Ising model on the hexagonal diamond lattice, with J₁, J₁′ and J₂

The infinite hexagonal diamond lattice has sites (1,0,−1), (0,0,0), (0,0,3), (1,0,4), repeated with periods (1,1,0), (−1,2,0) and (0,0,8), with metric R² = 8x² + 8xy + 8y² + z². Each site has a spin σ = ±1, and H = Σ J σᵢσⱼ, counting each pair once, with couplings labelled by symmetry class.

class | R² | example | pairs per site
1 | 9 | (1,0,−1) to (0,0,0), Δz = ±1 | 3/2
1′ | 9 | (0,0,0) to (0,0,3), Δz = ±3 | 1/2
2 | 24 | (0,0,0) to (1,1,0), Δz = 0 | 3

Bound the ground-state energy per site, E₀, for (J₁, J₁′, J₂) = (2, 1, 1), (2, −2, 1), (−3, 3, 1) and (−6, −7, 3).

With spatial averages C = ⟨σᵢσⱼ⟩, the energy per site is E = (3/2)J₁C₁ + (1/2)J₁′C₁′ + 3J₂C₂. An inequality that holds in every state of a small cluster can be averaged over all the cluster's symmetry images. That makes it a linear constraint on these moments in any configuration, periodic or not. Below, a, b, c, … are the values on a cluster's sites, in order, and brackets give the classes of their pairs. Each step adds a constraint that the last optimum violates, and minimizes E again. The steps were picked from a wider search, with the final certificate known.

For (2, 1, 1), E = 3C₁ + (1/2)C₁′ + 3C₂. Term by term, E ≥ −13/2 at the moments (C₁, C₁′, C₂) = (−1, −1, −1).
On the triangle a (1,0,−1), b (0,0,0), c (1,1,0) [ab, ac in class 1; bc in 2], ⟨(a+b+c)²⟩ = 3 + 4C₁ + 2C₂ ≥ 1, as the sum is odd, so L₁ = 1 + 2C₁ + C₂ ≥ 0. It was −2 at the last optimum; now linear programming gives E ≥ −7/2 at (0, −1, −1).
On the equilateral triangle a (2,−1,0), b (0,0,0), c (1,1,0) [all pairs in class 2], (a+b+c)² ≥ 1 gives L₂ = 1 + 3C₂ ≥ 0. It was −2; now E ≥ −5/2 at (−1/3, −1, −1/3).
The certificate is E + 5/2 = (3/2)L₁ + (1/2)L₂ + (1/2)(1 + C₁′), in which no term is negative. From above, a search of periodic cells suggests σ = −1 only where x − y + 3z ≡ 0, 1 mod 6 (8-site cell). Per cell 8 of 12, 4 of 4 and 16 of 24 pairs are antiparallel, which matches the optimum, so E₀ = −5/2.
Relative to the ordering energy (a uniformly random configuration’s energy minus this one’s), 5/2, the gap went 160%, 40%, 0, and dropping one constraint reopens it to 80% (L₁) or 40% (L₂). For general couplings the multipliers are 3J₁/4 on L₁, (4J₂ − J₁)/4 on L₂ and J₁′/2 on (1 + C₁′). Varying J₁′ alone, the proof holds for J₁′ ≥ 0. Below 0 the structure is beaten by σ = −1 only where x + y ≡ 0 mod 2 (8-site cell), with moments (−1/3, 1, −1/3).

For (2, −2, 1), E = 3C₁ − C₁′ + 3C₂. With L₁ and L₂, E ≥ −3 at (−1/3, 1, −1/3).
The certificate is E + 3 = (3/2)L₁ + (1/2)L₂ + (1 − C₁′). Take σ = −1 only where x + y ≡ 0 mod 2 (8-site cell). Per cell 8 of 12, 0 of 4 and 16 of 24 pairs are antiparallel, which matches the optimum, so E₀ = −3.
Relative to the ordering energy, 3, dropping one constraint reopens the gap to 67% (L₁) or 33% (L₂). The simpler choice of σ = −1 only where x − y ≡ 0 mod 3 (4-site cell) has moments (−1, 1, 1), so the certificate's nonzero term is L₂ = 4, and it lies (1/2)·4 = 2 above the lower bound.

For (−3, 3, 1), E = −(9/2)C₁ + (3/2)C₁′ + 3C₂. With L₁ and L₂, E ≥ −7 at (1, −1, −1/3).
On the sites of L₁, (b+c−a)² ≥ 1 gives L₃ = 1 − 2C₁ + C₂ ≥ 0. It was −4/3; now E ≥ −4 at (1/3, −1, −1/3).
The certificate is E + 4 = (1/4)L₂ + (9/4)L₃ + (3/2)(1 + C₁′). Take σ = −1 only where x + y + z ≡ 0 mod 2 (8-site cell). Per cell 4 of 12, 4 of 4 and 16 of 24 pairs are antiparallel, which matches the optimum, so E₀ = −4.
Relative to the ordering energy, 4, the gap went 75%, 0, and dropping one constraint reopens it to 13% (L₂) or 75% (L₃). As C₁ = 1/3 + (1/6)L₂ − (1/2)L₃, any configuration within ε of E₀ has 1/3 − (2/9)ε ≤ C₁ ≤ 1/3 + (2/3)ε.

For (−6, −7, 3), E = −9C₁ − (7/2)C₁′ + 9C₂. With L₁ to L₃, E ≥ −19/2 at (1/3, 1, −1/3).
The certificate is E + 19/2 = (3/2)L₂ + (9/2)L₃ + (7/2)(1 − C₁′). Take σ = −1 only where x − y ≡ 0, 1 mod 6 (8-site cell). Per cell 4 of 12, 0 of 4 and 16 of 24 pairs are antiparallel, which matches the optimum, so E₀ = −19/2.
Relative to the ordering energy, 19/2, dropping one constraint reopens the gap to 32% (L₂) or 63% (L₃). For general couplings the multipliers are (J₁ + 4J₂)/4 on L₂, −3J₁/4 on L₃ and −J₁′/2 on (1 − C₁′). Varying J₂ alone, the proof holds for J₂ ≥ 3/2. Below 3/2 the structure is beaten by σ = +1 everywhere, with moments (1, 1, 1).

The searches whose results were kept took 0.6 s.